The transverse-field Ising model on a triangular trapezohedron, at Γ = 1.5

With Pauli matrices on 8 sites, H = C − Γ Σ Xᵢ and C = Σ J ZᵢZⱼ over 12 bonds:
J = 2 on 1–7, 2–8, 3–7, 4–8, 5–7, 6–8
J = −1 on 1–2, 1–6, 2–3, 3–4, 4–5, 5–6
Bound the lowest energy E₀.

Bounds are rounded outwards (lower ones down, upper ones up), and the values g(b) are rounded down before they are summed. Errors come from the printed bounds.

C is least, −18, in 2 configurations, such as {1…6} down. So −18 − 8×1.5 = −30 ≤ E₀ ≤ −18. Give each site half of its bonds' energy, of size at most ½Σ|J|. Xᵢ anticommutes with that, so E₀ ≥ −6×√(1.5² + 2²) − 2×√(1.5² + 3²) ≥ −21.709.

No off-diagonal element is positive, so E₀ ≥ min Hψ/ψ over configurations, for any ψ > 0 (Barta). Take ψ = r^(C/2) with r = 0.771. If flipping site i raises C by 2bᵢ, then Hψ/ψ = Σ g(bᵢ) with g(b) = −b/2 − 1.5×0.771ᵇ, which is at least −3.316 at b = 6, −2.531 at 4, −1.892 at 2, −1.5 at 0, −1.524 at −2, −2.245 at −4, −4.142 at −6. The worst configuration at each value of C:
C | configurations | down spins of the worst | Hψ/ψ
−18 | 2 | {1…6} | 2g(6) + 6g(4) ≥ −21.818
−10 | 12 | {1…5} | g(6) + 3g(4) + 3g(2) + g(−4) ≥ −18.83
−6 | 48 | {7} | g(6) + 3g(4) + 3g(0) + g(−6) ≥ −19.551
−2 | 66 | {1,2,3,5} | g(6) + g(4) + 2g(2) + g(0) + g(−2) + 2g(−4) ≥ −17.145
2 | 66 | {1,7} | 2g(4) + g(2) + g(0) + 2g(−2) + g(−4) + g(−6) ≥ −17.889
6 | 48 | {1,3,5} | g(6) + 3g(0) + 3g(−4) + g(−6) ≥ −18.693
10 | 12 | {1,3,7} | g(4) + 3g(−2) + 3g(−4) + g(−6) ≥ −17.98
18 | 2 | {1,3,5,7} | 6g(−4) + 2g(−6) ≥ −21.754
So Barta's bound is E₀ ≥ −21.818.

The eigenvector certifies −20.09191 ≤ E₀ ≤ −20.09190. It has mean X ≈ 0.36, and weight ≈ 0.77 on the 2 minima of C. Optimized Barta and Rayleigh bounds, with sizes counted after symmetry, and errors from that upper end relative to the 2.0919 that it gains below −18:
  log ψ ∝ C (1 parameter): −21.806 (82%) and −19.694 (19%)
  a weight per bond (2 parameters): −21.634 (74%) and −19.731 (17%)
  + ZᵢZⱼ at distance 2 (4 parameters): −20.443 (17%) and −19.988 (5.0%)
  + all ZᵢZⱼ (6 parameters): −20.294 (9.7%) and −20.012 (3.8%)
  + any function of each bᵢ (8 parameters): −20.166 (3.5%) and −20.070 (1.0%)
Minimizing ⟨H⟩ subject only to ⟨O†O⟩ ≥ 0 needs no enumeration. It gives −20.436 (16%; 20 moments) with O spanned by 1 and single Paulis, −20.436 (16%; 33 moments) with bond ZZ too and −20.120 (1.3%; 151 moments, 0.1 s) with all bond strings.

The two simple lower bounds at other fields, each retuned:
Γ | anticommutation ≥ | r | Barta ≥ | E₀ ≤
0.25 | −18.12 | 0.55 | −18.16 | −18.05
1 | −19.75 | 0.716 | −19.85 | −18.92
3 | −30.12 | 0.8584 | −30.18 | −27.13
10 | −82.07 | 0.9517 | −82.09 | −80.76